A quantum dot of six unit cubes in two layers

Layer 1:
· · A B
C D E ·

Layer 2:
· · · ·
F · · ·

Layers are stacked along z, with x to the right and y up the page. Bound the lowest eigenvalue λ of the continuum −∇² in the union of A to F, with ψ = 0 on its surface. Which shared faces matter most to the lower bound?

Bounds are rounded outwards (lower ones down, upper ones up). Gaps and losses come from the printed bounds.

Enlarging the dot lowers λ, so the enclosing 4×2×2 box gives λ ≥ π²(1/16 + 1/4 + 1/4) ≥ 5.551. The ball of the same volume 6, with a radius just under 1.1273, lies lower too (Faber–Krahn), so λ ≥ π²/1.1273² ≥ 7.766. Along a wall-to-wall chord of length ℓ, the kinetic energy is at least π²/ℓ² per unit probability. Summed over the axis-parallel chords through a point, 1/ℓ² is 1/9 + 1/4 + 1 = 49/36 in C and E; 1/4 + 1/4 + 1 = 3/2 in A; 1/9 + 1 + 1 = 19/9 in D; 1/4 + 1 + 1 = 9/4 in B and F. So λ ≥ 49π²/36 ≥ 13.43.

A plane section, which costs at least its own lowest level (certified separately), can replace two of the chords. Each cube then pays for its section and for the chord normal to it.

normal | sections and their lower bounds | a cheapest cube | λ ≥
x | AE, CF 12.33; B, D 19.73 | C: 12.33 + π²/9 | 13.42
y | CDEF 9.35; AB 12.33 | E: 9.35 + π²/4 | 11.81
z | ABCDE 8.51; F 19.73 | C: 8.51 + π²/4 | 10.97

The inscribed 3×1×1 box CDE gives λ ≤ 19π²/9 ≤ 20.84. A better trial state mixes the normalized ground states of four boxes, each extended by zero: u₁ on CDE (3×1×1, level 20.84), u₂ on AB (2×1×1, level 22.21), u₃ on AE (1×2×1, level 22.21) and u₄ on CF (1×1×2, level 22.21). Where they overlap, (∫uᵢuⱼ, ∫∇uᵢ·∇uⱼ) is (0.214, 2.89) for u₁u₃ and u₁u₄; (0.360, 5.34) for u₂u₃. These are rounded to the safe side, and ψ = 10u₁ + 4u₂ + 7u₃ + 5u₄ has ∫ψ² ≥ 261.52 and ∫|∇ψ|² ≤ 5075.54, so λ ≤ 19.41.

Hersch's method gives each shared face its own number p, and adds p∫ψ² over that face to the energy on one side and −p∫ψ² on the other, which changes nothing in total. Each cube then separates into intervals with these Robin coefficients at their ends (∞ at walls), and λ is at least the lowest cube's level. The table gives each interval's two coefficients and its ground state, with rounded constants and coordinates measured within the cube, and adds up the exact levels, each rounded down.

cube | x ends: ground state | y | z | level ≥
A | (∞, 1.7): sin(2.22x) | (−0.1, ∞): sin(1.50(1−y)) | (∞, ∞): sin(πz) | 4.94 + 2.26 + 9.86 = 17.06
B | (−1.7, ∞): sinh(1.55(1−x)) | (∞, ∞): sin(πy) | (∞, ∞): sin(πz) | −2.42 + 9.86 + 9.86 = 17.30
C | (∞, −0.1): sin(1.50x) | (∞, ∞): sin(πy) | (∞, 1.7): sin(2.22z) | 2.26 + 9.86 + 4.94 = 17.06
D | (0.1, −1.5): cosh(1.61x + 0.062) | (∞, ∞): sin(πy) | (∞, ∞): sin(πz) | −2.60 + 9.86 + 9.86 = 17.12
E | (1.5, ∞): sin(2.17(1−x)) | (∞, 0.1): sin(1.63y) | (∞, ∞): sin(πz) | 4.72 + 2.66 + 9.86 = 17.24
F | (∞, ∞): sin(πx) | (∞, ∞): sin(πy) | (−1.7, ∞): sinh(1.55(1−z)) | 9.86 + 9.86 − 2.42 = 17.30

Hence λ ≥ 17.06, set by A and C, which beats the planes' 13.42. Subdividing tightens this. Each row below uses the optimal p on its grid for the lower bound, and Rayleigh–Ritz with piecewise triquadratic functions for the upper one. Graded parts grow as 1:3:5 from both ends.

parts per side | numbers p | functions | lower | upper | gap/upper | time
1 | 5 | 11 | 17.18 | 18.79 | 8.6% | 9 ms
2 equal | 92 | 207 | 17.69 | 18.59 | 4.8% | 30 ms
4 equal | 944 | 2303 | 18.05 | 18.44 | 2.1% | 0.1 s
4 graded | 944 | 2303 | 18.13 | 18.43 | 1.6% | 0.2 s
6 graded | 3420 | 8591 | 18.25 | 18.40 | 0.82% | 0.9 s

The undivided cubes give 17.18 with optimal p. Here one face at a time is held at p = 0, a plain Neumann cut, and the others are re-optimized.

face | size of its best p | λ ≥ | loss
A–B | 1.74 | 15.96 | 1.22
D–E | 1.48 | 16.00 | 1.18
C–F | 1.74 | 16.86 | 0.32
A–E | 0.07 | 17.09 | 0.09
C–D | 0.07 | 17.17 | 0.01